Magnetization steps of spins 3/2 on a pair of 4-rings joined through a linking site

All 9 sites have spin s = 3/2. H = Σ J Sᵢ·Sⱼ over 10 bonds:
J = 1 on 1–2, 1–4, 1–9, 2–3, 3–4, 5–6, 5–8, 5–9, 6–7, 7–8
Bound the lowest energy E(S) of each total spin. With M the total Sᶻ, which M are provably the ground state's in H − hM?

Bounds on E(S) are rounded outwards (lower ones down, upper ones up), and the largest ε is rounded up. Gaps, steps and percentages come from the printed numbers.

The polarized state has E(27/2) = 10×2.25 = 22.5. A magnon Σ uᵢS⁻ᵢ lowers this by ε if εuᵢ = Σⱼ J sⱼ(uᵢ − uⱼ). Here Σⱼ J sⱼ is 4.5 on {1,5} and 3 on {2,3,4,6,7,8,9}, which leads to ε(ε − 3)²(ε − 9/2)(ε² − 9ε + 27/2)(ε³ − (21/2)ε² + 27ε − 27/4) = 0. The largest ε is the top root of ε² − 9ε + 27/2, just under 7.0981. With each spin split into 2s spins 1/2, magnons are bosons whose hard cores and SᶻSᶻ repulsion (J > 0) only raise the energy, so E(27/2 − k) ≥ 22.5 − 7.0981k, and ε is the saturation field.

For S = 7/2, split H − 1.4M into solvable pieces, whose minima add up to a lower bound. S(A) sums the spins on the sites A, and a ⊗ b → c gives the sizes of two spins and of their sum. M′ is a piece's own M:
  0.7 S₁·S₉ − 0.7M′ is least at 3/2 ⊗ 3/2 → 0: 0.7×(−3.75) − 0.7×0 = −2.625; likewise S₅·S₉
  0.3 S₁·S(2,4,9) is least at 3/2 ⊗ 9/2 → 3: 0.3×(−8.25) = −2.475; likewise S₅·S(6,8,9)
  0.3 S₃·S(2,4) − 0.7M′ is least at 3/2 ⊗ 3 → 3/2: 0.3×(−6) − 0.7×(3/2) = −2.85; likewise S₇·S(6,8)
  0.7 S(1,3)·S(2,4) − 0.7M′ is least at 3 ⊗ 3 → 0: 0.7×(−12) − 0.7×0 = −8.4; likewise S(5,7)·S(6,8)
Bonds in several pieces get their full J: 0.7 + 0.3 = 1 on 1–2, 1–9, 2–3 (and bonds equivalent by symmetry). The pieces' fields total 2×0.7 = 1.4 on every site. The sum is −2×2.625 − 2×2.475 − 2×2.85 − 2×8.4 = −32.7, so at M = S, E(S) ≥ −32.7 + 1.4S.

A moment bound minimizes ⟨H⟩ requiring only ⟨O†O⟩ ≥ 0 for spin polynomials O of a given degree (at degree 3, scalars and vectors on connected sites), and that S² acts as S(S+1) in the moments used. From degree 2 it also uses two facts about a sector's lowest state: ⟨[H, Sᵢ·Sⱼ×Sₖ]⟩ = 0, and ⟨[O, [H, O]]⟩ ≥ 0 for O = Σ c Sᵢ·Sⱼ. At S = 7/2 the sizes are 13 (<0.1 s), 181 (0.1 s) and 419 (0.3 s) moments. Certified bounds on E(S), with the pieces retuned for each S:
S | multiplets | magnons ≥ | pieces ≥ | degree 1 ≥ | degree 2 ≥ | degree 3 ≥ | trial ≤
25/2 | 8 | 15.401 | 15.166 | 2.825 | 15.222 | 15.401 | 15.402
23/2 | 36 | 8.303 | 7.833 | −3.437 | 8.557 | 8.729 | 8.757
21/2 | 120 | 1.205 | 1.380 | −9.155 | 2.476 | 2.670 | 2.750
19/2 | 321 | −5.893 | −4.540 | −14.339 | −3.039 | −2.832 | −2.764
17/2 | 720 | −12.991 | −10.022 | −18.998 | −8.000 | −7.790 | −7.686
15/2 | 1392 | −20.089 | −14.787 | −23.139 | −12.417 | −12.210 | −12.117
13/2 | 2352 | −27.187 | −19.125 | −26.769 | −16.302 | −16.103 | −15.984
11/2 | 3501 | −34.285 | −22.586 | −29.895 | −19.662 | −19.477 | −19.373
9/2 | 4600 | −41.383 | −25.516 | −32.525 | −22.503 | −22.339 | −22.216
7/2 | 5300 | −48.481 | −27.786 | −34.665 | −24.829 | −24.694 | −24.596
5/2 | 5256 | −55.580 | −28.500 | −36.322 | −26.638 | −26.542 | −26.439
3/2 | 4269 | −62.678 | −28.500 | −37.501 | −27.885 | −27.856 | −27.850
1/2 | 2400 | −69.776 | −28.500 | −35.908 | −26.879 | −26.812 | −26.796

Relative to the spectrum's width, about 22.5 + 27.85 = 50.35, the worst gaps to the trial energies are 85% for magnons (at S = 1/2), 6.6% for pieces (at S = 9/2), 25% for degree 1 (at S = 25/2), 0.63% for degree 2 (at S = 13/2) and 0.24% for degree 3 (at S = 9/2).

M = S is lowest wherever its trial energy − hS is below the lower bound − hS′ of every other spin S′. That proves these steps below saturation:
  M = 3/2 between h = 0 and −26.542 + 27.85 = 1.308
  M = 5/2 between h = −26.439 + 27.856 = 1.417 and −24.694 + 26.439 = 1.745
  M = 7/2 between h = −24.596 + 26.542 = 1.946 and −22.339 + 24.596 = 2.257
  M = 9/2 between h = −22.216 + 24.694 = 2.478 and −19.477 + 22.216 = 2.739
  M = 11/2 between h = −19.373 + 22.339 = 2.966 and −16.103 + 19.373 = 3.27
  M = 13/2 between h = −15.984 + 19.477 = 3.493 and −12.21 + 15.984 = 3.774
  M = 15/2 between h = −12.117 + 16.103 = 3.986 and −7.79 + 12.117 = 4.327
  M = 17/2 between h = −7.686 + 12.21 = 4.524 and −2.832 + 7.686 = 4.854
  M = 19/2 between h = −2.764 + 7.79 = 5.026 and 2.67 + 2.764 = 5.434
  M = 21/2 between h = 2.75 + 2.832 = 5.582 and 8.729 − 2.75 = 5.979
  M = 23/2 between h = 8.757 − 2.67 = 6.087 and 15.401 − 8.757 = 6.644
  M = 25/2 between h = 15.402 − 8.729 = 6.673 and 22.5 − 15.402 = 7.098
The widest of these, at 1/9 of the full M, spans 18% of the saturation field. With the upper and lower bounds swapped, the same test shows that S = 1/2 is never lowest at any h ≥ 0. The graph is bipartite, so Lieb–Mattis gives S = 3/2 at h = 0 without any numerics.